Weighted Anderson clusters for the spin-(½, 5/2) Heisenberg comb

Each cell n ∈ ℤ has spins aₙ and bₙ of lengths ½ and 5/2 (ħ = 1), and

H = Σₙ [−aₙ·aₙ₊₁ + 0.5 aₙ·bₙ].

Bound the ground-state energy per cell, e, by sharing each coupling among its copies in a finite cluster, equally and then optimally.

Gaps and percentage ranges come from the printed, rounded bounds, and the ranges are rounded outwards (lower ends down, upper ends up).

If the translates of K add up to H, then e is at least K's lowest level. All bounds are verified and rounded outwards. On the consecutive sites a₁, b₁, a₂, equal shares give

K = −a₁·a₂ + (1/2) a₁·b₁.

The sectors of K begin at −1.125 for total spin 3/2 (1 multiplet), (1 − 2√15)/8 ≈ −0.843 for 5/2 (2) and 0.375 for 7/2 (1). So e ≥ −1.125.

On the consecutive sites a₁, b₁, a₂, b₂, a₃, b₃ (written a₁…b₃), equal shares give

K = −(1/2) (a₁·a₂ + a₂·a₃) + (1/6) (a₁·b₁ + a₂·b₂ + a₃·b₃).

The lowest sectors of K begin at −0.970 for total spin 3 (41 multiplets), −0.997 for 4 (36), −1.023 for 5 (28) and −1.04963 for 6 (20). So e ≥ −1.0497.

The lowest multiplet has ⟨a₁·b₁⟩ = −1.70, ⟨a₂·b₂⟩ = −1.64 and ⟨a₃·b₃⟩ = −1.70. To first order, moving part of a positive coupling to a copy with a higher mean raises the level. Optimizing and rounding gives

K = −0.5 a₁·a₂ − 0.5 a₂·a₃ + 0.14 a₁·b₁ + 0.22 a₂·b₂ + 0.14 a₃·b₃.

The lowest sectors of K begin at −0.972 for total spin 3, −0.998 for 4, −1.023 for 5 and −1.04821 for 6. So e ≥ −1.0483.

Matrix-product states of bond dimension χ give e ≤ −1.033 (χ = 2), −1.0407 (χ = 4) and −1.0408 (χ = 8 to 48). For 7 of the 11 clusters tried, picked by their results, the table has the lower bound with equal shares, that level's total spin, and the bound with optimized shares. A gap is the distance to −1.0408 as a fraction of |e| ≈ 1.0408.

cluster | spins | states | equal shares | total spin | gap | optimized | gap | time
a₁b₁a₂ | 3 | 24 | −1.125 | 3/2 | 8.1% | −1.125 | 8.1% | 0.01 s
a₁…b₂ | 4 | 144 | −1.057 | 4 | 1.6% | −1.057 | 1.6% | 0.01 s
b₁…b₃ | 5 | 864 | −1.057 | degenerate | 1.6% | −1.057 | 1.6% | 0.01 s
a₁…b₃ | 6 | 1728 | −1.0497 | 6 | 0.86% | −1.0483 | 0.72% | 0.08 s
b₁…b₄ | 7 | 10368 | −1.0497 | degenerate | 0.86% | −1.0483 | 0.72% | 0.2 s
a₁…b₄ | 8 | 20736 | −1.0473 | 8 | 0.62% | −1.0454 | 0.44% | 3 s
b₁…a₅ | 8 | 20736 | −1.065 | degenerate | 2.3% | −1.0483 | 0.72% | 0.8 s

So −1.0454 ≤ e ≤ −1.0408. The lower bound comes from the row a₁…b₄, whose shares are listed below. The cluster b₁…a₅, which cuts a₁·a₂, a₁·b₁ on the left and a₅·a₆, a₅·b₅ on the right, leaves an optimized gap of 0.0075, which is 1.6 times the 0.0046 of a₁…b₄, which cuts a₀·a₁ on the left and a₄·a₅ on the right. On a₁…b₃ optimizing gains 0.0014. With the rest kept equal, reweighting aₙ·aₙ₊₁ alone recovers under 0.1% of the unrounded gain; aₙ·bₙ alone, over 99.9%.

On a₁…b₄, the rounded shares below, listed from left to right, prove e ≥ −1.0454. At the optimum, some state of the lowest level gives all copies of a term one mean. The means are uncertified.

term | copies' means at equal shares | new shares | common mean at the optimum | trial state
aₙ·aₙ₊₁ | 0.21, 0.21, 0.21 | −0.29, −0.42, −0.29 | 0.205 | 0.200
aₙ·bₙ | −1.71, −1.66, −1.66, −1.71 | 0.08, 0.17, 0.17, 0.08 | −1.681 | −1.682

The classical energy is −0.875, so fluctuations deepen it by 18.9 to 19.5%. Linear spin-wave theory gives −1.0247, above [−1.0454, −1.0408].

With coupling J on aₙ·bₙ, the cluster a₁…b₃ has these rounded best shares. The upper bounds use χ ≤ 16.

J | equal-share bound | shares of aₙ·aₙ₊₁ | aₙ·bₙ | e ≥ | e ≤
0.25 | −0.6359 | −0.5, −0.5 | 0.07, 0.11, 0.07 | −0.6351 | −0.6274
0.75 | −1.4735 | −0.5, −0.5 | 0.2, 0.35, 0.2 | −1.4720 | −1.4653
1 | −1.9022 | −0.5, −0.5 | 0.28, 0.44, 0.28 | −1.9006 | −1.8948
1.5 | −2.7664 | −0.5, −0.5 | 0.4, 0.7, 0.4 | −2.7650 | −2.7603